Raising a 2-RDM bound without knowing the answer: 9 electrons in 7 orbitals of the radical [SiH3]C[S]

The radical CH₅SSi (SMILES [SiH3]C[S]). Its heavy atoms lie in the xy plane. Bond lengths in Å: C–S 1.78; C–H8 1.09. We keep 9 electrons in 7 localized ROHF/cc-pVDZ orbitals of the doublet, and freeze the other 32. Filled in the mean field: 1 = s(S), 2 = σ(C–S), 3 = σ(C–H8), 4 = pz(S). Half filled: 5 = p(S). Empty: 6 = σ*(C–S), 7 = σ*(C–H8).

H = Σ h_pq E_pq + ½ Σ (pq|rs)(E_pq E_rs − δ_qr E_ps), where E_pq = a_p†a_q + b_p†b_q, and a and b annihilate up and down electrons. Our bounds are for this finite model, defined by these rounded integrals, with h_pq = h_qp, (pq|rs) = (qp|rs) = (rs|pq) and all others zero. Repulsion integrals under 10 were replaced by their mean field. All energies are in millihartree.
h11 = −3688, h22 = −3934, h33 = −3275, h44 = −3303, h55 = −3256, h66 = −3112, h77 = −2392, h12 = −260, h13 = 12, h14 = 21, h16 = 185, h23 = −143, h24 = 28, h25 = −1, h26 = 112, h27 = −46, h34 = 68, h35 = −42, h36 = −136, h37 = −264, h47 = −23, h56 = 1, h57 = −6, h67 = −11
(11|11) = 555, (11|22) = 364, (11|33) = 211, (11|44) = 465, (11|55) = 458, (11|66) = 376, (11|77) = 210, (22|22) = 619, (22|33) = 387, (22|44) = 392, (22|55) = 384, (22|66) = 528, (22|77) = 390, (33|33) = 687, (33|44) = 236, (33|55) = 241, (33|66) = 391, (33|77) = 629, (44|44) = 469, (44|55) = 409, (44|66) = 373, (44|77) = 235, (55|55) = 451, (55|66) = 370, (55|77) = 239, (66|66) = 507, (66|77) = 397, (77|77) = 629
(12|12) = 20, (14|14) = 94, (15|15) = 93, (16|16) = 46, (23|23) = 16, (24|24) = 25, (25|25) = 19, (26|26) = 125, (27|27) = 15, (36|36) = 20, (37|37) = 150, (45|45) = 25, (46|46) = 19, (56|56) = 19, (67|67) = 21
(11|16) = 34, (11|26) = −91, (11|35) = 16, (11|36) = 17, (11|37) = 21, (11|47) = 18, (11|57) = −11, (22|12) = 39, (22|16) = −68, (22|23) = 21, (22|26) = 34, (22|34) = −13, (22|36) = 27, (22|37) = 82, (33|13) = −10, (33|14) = −10, (33|16) = −41, (33|23) = 19, (33|24) = −14, (33|26) = 105, (33|27) = 23, (33|35) = −33, (33|47) = −18, (33|57) = 12, (44|12) = 20, (44|16) = −14, (44|26) = −73, (44|35) = 13, (44|36) = 16, (44|37) = 23, (44|47) = 14, (55|12) = 18, (55|16) = −13, (55|26) = −67, (55|35) = 16, (55|36) = 15, (55|37) = 26, (55|47) = 10, (66|12) = 17, (66|16) = −42, (66|23) = 15, (66|26) = 48, (66|36) = 18, (66|37) = 90, (77|16) = −42, (77|23) = 13, (77|26) = 111, (77|27) = 17, (77|35) = −30, (77|47) = −19, (77|57) = 12
(12|16) = −27, (12|26) = −15, (14|24) = 23, (14|46) = −18, (15|25) = 19, (15|56) = −18, (16|26) = −12, (16|37) = −12, (23|27) = 13, (23|36) = 15, (23|67) = 14, (24|46) = −19, (25|56) = −18, (26|35) = −12, (26|37) = 43, (26|47) = −10, (27|36) = 13, (27|67) = 16, (36|67) = 17, (37|57) = −14

We want a good lower bound on the energy E of the lowest doublet, and will compare with a trial state only at the end. The variational 2-RDM (two-electron reduced density matrix) lower bound, or bootstrap, is a semidefinite program. Its unknowns are the one- and two-body moments (expectation values), and it minimizes ⟨H⟩ under conditions that the true state meets. The moments that it finds, the minimizer, need not be those of any state. They can be taken real, and averaged over spin rotations. For an open shell, averaging over rotations makes the program smaller but the bound weaker. We start with the sum rules ⟨N⟩ = 9, ⟨E_pq N⟩ = 9⟨E_pq⟩ and ⟨S²⟩ = ¾, and with ⟨O†O⟩ ≥ 0 for every O that removes two electrons (the P condition), adds two (Q) or moves one (G). At each step we try further conditions, going on to larger ones, up to a limit, if none gains much. We shortlist them by their results, and from that list keep the cheapest that gains at least nine tenths as much as the best.

For orbital 1, say, α1 = a1†a1, β1 = b1†b1, α1′ = 1 − α1, n1 = E11, m1 = 2 − n1, q1 = n1 − 1, S1 is its spin, and z1 and s1 project on zero and single occupation. Numbers are computed in floating point unless they are called proved. Proved bounds are rounded outwards. Unproved energies and gains can be off by 1 in their last digit, as we round them so that they add up. Working uses the printed numbers, an expectation value given without working uses the unrounded moments, and a 0 may be a small number rounded.

Step 1. P, Q and G give −18604.631. We show a few of the moments, rounded, in units of 10⁻⁴.
moment | meaning | minimizer
n6 | electrons in σ*(C–S) | 276
m2 | holes in σ(C–S) | 240
m3 | holes in σ(C–H8) | 191
m2n6 | holes in σ(C–S) times electrons in σ*(C–S) | 457
m3n7 | holes in σ(C–H8) times electrons in σ*(C–H8) | 353
m4q5 | holes in pz(S) times excess electrons in p(S) | 162
S2·S3 | spin correlation of σ(C–S) and σ(C–H8) | −15
S5·S7 | spin correlation of p(S) and σ*(C–H8) | 11
S2·S7 | spin correlation of σ(C–S) and σ*(C–H8) | 10
E62² | a pair from σ(C–S) to σ*(C–S) | −1839
E73² | a pair from σ(C–H8) to σ*(C–H8) | −1770
E62E73 | electrons from σ(C–S) to σ*(C–S) and from σ(C–H8) to σ*(C–H8) | −724

Erdahl's T1 condition is ⟨O†O + OO†⟩ ≥ 0 for any sum O of products of three annihilators. The three-body terms cancel. T2 is like T1, but for products of a creator followed by two annihilators. The negative eigenvalues of the whole T1 matrix, over spin orbitals, add up to −578 in those units, with most weight on products of the orbitals 256 (14%), 367 (9%), 237 (9%) and 266 (7%). Those of T2 add up to −3641, led by 6†26 (5%), 6†56 (4%), 7†37 (3%) and 2†26 (3%).

To find the numbered tests, we scan thousands of simple inequalities at the minimizer, and pick a few that it breaks, favouring short ones with a large estimated gain.

(1) This tests the amplitude for moving an electron from σ(C–S) to σ*(C–S) with the T1 operators u = a2b5a6, v = a2b2a5 and w = a5a6b6, writing (u,v) for ⟨u†v + vu†⟩.
(u,u) = ⟨α2β5α6 + α2′β5′α6′⟩ = ⟨α2′ − α2′β5 − α2′α6 + β5α6⟩ = 120 − 75 − 117 + 90 = 18
(v,v) = ⟨α2β2α5 + α2′β2′α5′⟩ = ⟨α5 + α2′β2′ − α2′α5 − β2′α5⟩ = 5088 + 99 − 77 − 75 = 5035
(w,w) = ⟨α5α6β6 + α5′α6′β6′⟩ = ⟨1 − α5 − α6 − β6 + α5α6 + α5β6 + α6β6⟩ = 10000 − 5088 − 138 − 138 + 88 + 90 + 131 = 4945
(u,v) = ⟨a6†b5†b2a5⟩ = 315
(u,w) = ⟨−a5†b6†b5a2⟩ = −315
(v,w) = ⟨a6†b6†b2a2⟩ = −920
For O = 19u − v + w, (O,O) = 361(18) + 5035 + 4945 − 38(315) + 38(−315) − 2(−920) = −5622, which is impossible.

(2) W = S3·S7 − 3 S2·S7 vanishes unless σ*(C–H8) has an unpaired electron. If only orbital 3 has one too, W ≥ −¾, and if only 2 has, W ≥ −¾. If both have, W is −½ in the quartet and ½ ± ½√13 in the doublets. So, rounding down, W ≥ −(11/8) s7.
⟨(11/8) s7 + S3·S7 − 3 S2·S7⟩ = (11/8)(14) + (−9) − 3(10) = −19.75, which is impossible.

Braces limit O to some orbitals. Three sets in braces give the orbitals for each of O's three factors. Doublet or quartet limits O to that spin. We can ask that a few orbitals have a positive reduced density matrix, with only the electron numbers and spins that the other orbitals can complete. Its higher moments are new unknowns, shared with any other condition on those orbitals.
A condition's cost is its number of Lagrange multipliers: one for an equation or inequality, and r(r + 1)/2 for each spin block with r rows, which makes 3724 for P, Q and G. Its least eigenvalue is that of its matrix at the current minimizer, in the moments' units, with a row for each distinct product of operators. Its gain is the rise in the bound when we add it and solve again. A density matrix has a row for each allowed state. Higher moments are chosen to make the least eigenvalue as large as possible, even where kept conditions share them.
To search for good orbitals for a type of condition, we estimate the gains of many choices, solve with up to three of the most promising, and list the best. Other candidates may just take the orbitals of a numbered test. In all we solve with 18 conditions, and list 8.
condition | cost | least eigenvalue | gain
T1 on {5}{2,6}{2,6} | 11 | −31 | 0.092
T1 on {2,5,6} | 37 | −31 | 0.094
quartet T2 on {2,3,6,7}†{3,7}{6,7} | 78 | −7.1 | 0.227
density matrix of {2,3,7} | 104 | −0.87 | 0.161
density matrix of {2,5,6} | 104 | −4.7 | 0.852
T1 on {3,7}{3,7}{2,4,6,7} | 111 | −12 | 0.247
T1 on {2,3,6,7} | 220 | −12 | 0.401
quartet T2 on {2,3,6,7} | 300 | −11 | 0.511
We keep the density matrix of {2,5,6}, and the bound rises to −18603.779.

Step 2. The unit is now 10⁻⁵. From here on we mostly pick moments that have changed a lot, or that a test below depends on.
moment | meaning | last minimizer | minimizer
m2m4 | holes in σ(C–S) times holes in pz(S) | 548 | 437
S1·S5 | spin correlation of s(S) and p(S) | 7 | −64
S3·S6 | spin correlation of σ(C–H8) and σ*(C–S) | 74 | 133
S5·S6 | spin correlation of p(S) and σ*(C–S) | −24 | −99
E61 | an electron from s(S) to σ*(C–S) | −1228 | −1223

The negative eigenvalues of T1 add up to −4832, led by 237 (13%), 367 (13%), 267 (9%) and 357 (9%). Those of T2 add up to −30084, led by 7†37 (4%), 3†37 (4%), 6†37 (3%) and 7†67 (3%).

(3) X = α5 + α6 − α1′ − α2′ − β4′ takes integer values, so X(X − 1) ≥ 0.
⟨½X(X − 1)⟩ = ⟨α1′ + α2′ + β4′ + α1′α2′ + α1′β4′ − α1′α5 − α1′α6 + α2′β4′ − α2′α5 − α2′α6 − β4′α5 − β4′α6 + α5α6⟩ = 232 + 1148 + 868 + 34 + 5 − 184 − 218 + 92 − 743 − 1091 − 864 − 178 + 817 = −82, which is impossible.

(4) The spin of σ*(C–S) can couple to σ(C–H8) only while that holds one electron, and S3·S6 is −¾ in a singlet and ¼ in a triplet. So S3·S6 ≤ ¼ s3.
⟨¼ s3 − S3·S6⟩ = ¼(246) − 133 = −71.5, which is impossible.

T2′ extends T2 by letting each of its two squares add its own single annihilators, on any of the same orbitals, to O.
We solve with 19 conditions, and list 9.
condition | cost | least eigenvalue | gain
(4) alone | 1 | – | 0.025
(3) alone | 1 | – | 0.059
(4) for every choice of orbitals | 42 | – | 0.067
density matrix of {3,6,7} | 104 | −12 | 0.260
T1 on {2,3}{2,6,7}{3,6,7} | 181 | −153 | 0.419
T1 on {2,3,6,7} | 220 | −153 | 0.450
quartet T2 on {2,3,6,7} | 300 | −115 | 0.460
T2′ on {2,3,7} | 606 | −110 | 0.070
quartet T2 on {1,2,3,5,6,7}†{2,6,7}{3,6,7} | 666 | −155 | 0.569
We keep quartet T2 on {1,2,3,5,6,7}†{2,6,7}{3,6,7}, and the bound rises to −18603.210.

Step 3.
moment | meaning | last minimizer | minimizer
n6 | electrons in σ*(C–S) | 2697 | 2665
z3 | σ(C–H8) empty | 846 | 804
S3·S4 | spin correlation of σ(C–H8) and pz(S) | 14 | −145
S4·S7 | spin correlation of pz(S) and σ*(C–H8) | −34 | 79
E43 | an electron from σ(C–H8) to pz(S) | −243 | −423

The negative eigenvalues of T1 add up to −3678, led by 347 (13%), 237 (10%), 357 (10%) and 367 (9%). Those of T2 add up to −23393, led by 7†37 (4%), 3†37 (4%), 3†26 (3%) and 6†37 (3%).

(5) This tests the amplitude for moving a pair from σ(C–S) to σ(C–H8) with the T1 operators u = a3b3a7 and v = a2b2a7.
(u,u) = ⟨α3β3α7 + α3′β3′α7′⟩ = ⟨α7 + α3′β3′ − α3′α7 − β3′α7⟩ = 913 + 804 − 880 − 829 = 8
(v,v) = ⟨α2β2α7 + α2′β2′α7′⟩ = ⟨α7 + α2′β2′ − α2′α7 − β2′α7⟩ = 913 + 887 − 144 − 199 = 1457
(u,v) = ⟨a3†b3†b2a2⟩ = 262
For O = 7u − v, (O,O) = 49(8) + 1457 − 14(262) = −1819, which is impossible.

(6) The spin of σ(C–H8) can couple to σ*(C–S) only while that holds one electron. So S3·S6 ≤ ¼ s6.
⟨¼ s6 − S3·S6⟩ = ¼(387) − 122 = −25.25, which is impossible.

We solve with 17 conditions, and list 9.
condition | cost | least eigenvalue | gain
(6) alone | 1 | – | 0.009
(5) alone | 1 | – | 0.051
(6) for every choice of orbitals | 42 | – | 0.032
quartet T2 on {2,3,6,7} | 300 | 0.38 | 0.000
quartet T2 on {1,2,5,6} | 300 | −69 | 0.192
quartet T2 on {1,2,3,6}†{1,3,5,6}{2,3,5,6} | 820 | −88 | 0.244
density matrix of {1,2,5,6} | 847 | −3.0 | 0.684
T1 on {1,2,3,4,6} | 875 | −117 | 0.388
T1 on {3,7}{2,3,7}{1,2,4,5,6,7} | 911 | −183 | 0.557
The last addition has cut the gain of quartet T2 on {2,3,6,7} from 0.460 to 0.000. We keep the density matrix of {1,2,5,6}, and the bound rises to −18602.526.

Step 4.
moment | meaning | last minimizer | minimizer
m3n7 | holes in σ(C–H8) times electrons in σ*(C–H8) | 3418 | 3434
m3q5 | holes in σ(C–H8) times excess electrons in p(S) | 1444 | 1496
S4·S7 | spin correlation of pz(S) and σ*(C–H8) | 79 | 23
S5·S7 | spin correlation of p(S) and σ*(C–H8) | 65 | 14
E73² | a pair from σ(C–H8) to σ*(C–H8) | −17346 | −17405

The negative eigenvalues of T1 add up to −3360, led by 347 (13%), 237 (10%), 367 (10%) and 267 (9%). Those of T2 add up to −21362, led by 7†37 (5%), 3†37 (4%), 6†37 (3%) and 3†26 (3%).

(7) This tests the amplitude for moving a pair from σ(C–S) to σ(C–H8) with the T1 operators u = a3b3a7, v = a3b5a7 and w = a2b2a7.
(u,u) = ⟨α3β3α7 + α3′β3′α7′⟩ = ⟨α7 + α3′β3′ − α3′α7 − β3′α7⟩ = 917 + 812 − 883 − 834 = 12
(v,v) = ⟨α3β5α7 + α3′β5′α7′⟩ = ⟨α3′ − α3′β5 − α3′α7 + β5α7⟩ = 970 − 849 − 883 + 801 = 39
(w,w) = ⟨α2β2α7 + α2′β2′α7′⟩ = ⟨α7 + α2′β2′ − α2′α7 − β2′α7⟩ = 917 + 866 − 156 − 210 = 1417
(u,v) = ⟨−b5†b3α3′ + b5†b3α7⟩ = −45 + 74 = 29
(u,w) = ⟨a3†b3†b2a2⟩ = 265
(v,w) = ⟨a3†b5†b2a2⟩ = 7
For O = 6u − 2v − w, (O,O) = 36(12) + 4(39) + 1417 − 24(29) − 12(265) + 4(7) = −1843, which is impossible.

We solve with 13 conditions, and list 7.
condition | cost | least eigenvalue | gain
(7) with any coefficients | 6 | −45 | 0.058
T2′ on {3,6} | 81 | −71 | 0.016
quartet T2 on {2,3,4,7} | 300 | −128 | 0.083
density matrix of {2,3,6,7} | 847 | −3.7 | 0.486
density matrix of {2,3,5,7} | 847 | −8.8 | 0.427
T1 on {3,7}{2,3,7}{1,2,4,5,6,7} | 911 | −153 | 0.570
T1 on {2,3,5}{2,3,6}{2,3,4,6,7} | 1171 | −103 | 0.241
We keep T1 on {3,7}{2,3,7}{1,2,4,5,6,7}, and the bound rises to −18601.956.

Step 5. The unit is now 10⁻⁴.
moment | meaning | last minimizer | minimizer
m3q5 | holes in σ(C–H8) times excess electrons in p(S) | 150 | 95
q5n7 | excess electrons in p(S) times electrons in σ*(C–H8) | 139 | 85
S3·S4 | spin correlation of σ(C–H8) and pz(S) | −15 | 3
E32 | an electron from σ(C–S) to σ(C–H8) | 34 | 38
E61 | an electron from s(S) to σ*(C–S) | −134 | −131

The negative eigenvalues of T1 add up to −154, led by 357 (11%), 347 (10%), 256 (10%) and 266 (10%). Those of T2 add up to −1133, led by 7†37 (5%), 3†37 (4%), 6†37 (4%) and 2†26 (3%).

We solve with 25 conditions, and list 12. From a long list like this one we also drop some at random, but never the best of all.
condition | cost | least eigenvalue | gain
T1 on {1,2,4,6} | 220 | −3.8 | 0.048
quartet T2 on {2,3,7}†{3,5,6,7}{4,5,6,7} | 465 | −1.8 | 0.020
T2′ on {2,4,6} | 606 | −7.4 | 0.045
density matrix of {2,4,6,7} | 847 | −0.29 | 0.189
density matrix of {2,3,6,7} | 847 | −0.14 | 0.188
quartet T2 on {2,3,4,6,7} | 1275 | −4.3 | 0.075
T1 on {1,2,3,4,6,7} | 2695 | −8.5 | 0.299
T2 on {2,3,4,6,7}†{2,7}{2,3,4,6,7} | 3870 | −14 | 0.169
quartet T2 on {1,2,3,5,6,7} | 4095 | −6.3 | 0.180
all of T1 | 6958 | −9.4 | 0.463
quartet T2 on {1,2,3,5,6,7}†{1,2,3,5,6,7}{2,3,4,5,6,7} | 8001 | −7.7 | 0.301
T2′ on {2,3,4,5,6,7}†{2,3,7}{3,4,6,7} | 10263 | −39 | 0.351
We keep all of T1, and the bound rises to −18601.493.

Step 6.
moment | meaning | last minimizer | minimizer
q5 | excess electrons in p(S) | 182 | 104
s5 | p(S) singly occupied | 9816 | 9893
S4·S6 | spin correlation of pz(S) and σ*(C–S) | 2 | 5
S4·S7 | spin correlation of pz(S) and σ*(C–H8) | −9 | −7
E61 | an electron from s(S) to σ*(C–S) | −131 | −134

The negative eigenvalues of T2 add up to −412, led by 7†37 (8%), 3†37 (6%), 6†26 (4%) and 2†26 (3%).

(8) While pz(S) holds one electron, the other orbitals have spin 0 or 1, to make ½ in all. Then S4·S = ½(S² + S4² − (S − S4)²) is ¾ or −¼. So S4·S ≤ ¾ s4.
⟨S4·S⟩ = ⟨¾ s4 + S1·S4 + S2·S4 + S3·S4 + S4·S5 + S4·S6 + S4·S7⟩ = ¾(94) + 1 + 5 + 2 + 1 + 5 + (−7) = 77.5
⟨¾ s4 − S4·S⟩ = ¾(94) − 77.5 = −7, which is impossible.

condition | cost | least eigenvalue | gain
(8) alone | 1 | – | 0.022
density matrices of {1,2,4,6} and {2,3,6,7} | 1694 | −0.10 | 0.123
T2′ on {2,3,4,5,6,7}†{2,3,7}{3,4,6,7} | 10263 | −21 | 0.127
T2′ on {1,2,5,6,7} | 10455 | −2.3 | 0.055
quartet T2 | 10878 | −3.8 | 0.166
T2 on {1,2,3,4,6,7}†{2,3,5,6,7}{1,2,3,5,6,7} | 26250 | −7.5 | 0.224
We keep T2 on {1,2,3,4,6,7}†{2,3,5,6,7}{1,2,3,5,6,7}, and the bound rises to −18601.269.

We stop here, as the conditions' gains have become small next to their total so far.

How much is still missing? The bound has risen by 3.362, while the sum of T2's negative eigenvalues, in units of 10⁻⁴, has gone from −3641 to −148. But that sum can't see what T2 itself misses, so a small one doesn't mean a small gap. To know, we need an upper bound.
A configuration lists the number of electrons in each orbital. The upper bound comes from a trial state, here the lowest doublet eigenvector, at −18600.623. Its main configurations, with their weights rounded down, are 2222100 97.8%, 2022120 0.79%, 2202102 0.72%, 2112111 0.15%, 2122110 0.10%, 1122120 0.09%. So the gap was 4.008 and is now 0.646, with 84% of it closed.

These six additions cost 35736. Leaving out each addition in turn would lose 0.000, 0.000, 0.118, 0.000, 0.205 and 0.224. So T1 on {3,7}{2,3,7}{1,2,4,5,6,7}, for one, could now be dropped. For comparison, P, Q and G would leave 1.585 with all of T1 at a cost of 6958, or 0.065 with all of T2′ at a cost of 74781.

For the member of the multiplet with Sz = S, which S₊ annihilates, instead of the average over rotations, P, Q and G alone would cost 10675 and leave an energy gap of 1.934.

For the conditions that we kept, the Lagrange multipliers write H as a constant plus terms with nonnegative expectation values (a sum-of-squares certificate, too long to print). Rounding them and the trial state, checking in exact arithmetic and rounding the result outwards proves −18601.270 ≤ E ≤ −18600.622.
Evaluating the certificate in the trial state shows where the remaining gap is, rounded so as to add up: 0.007 in P, 0.055 in Q, 0.180 in G, 0.009 in the density matrix of {2,5,6}, 0.063 in the density matrix of {1,2,5,6}, 0.158 in all of T1 and 0.174 in T2 on {1,2,3,4,6,7}†{2,3,5,6,7}{1,2,3,5,6,7}. The other conditions have under 0.001 each.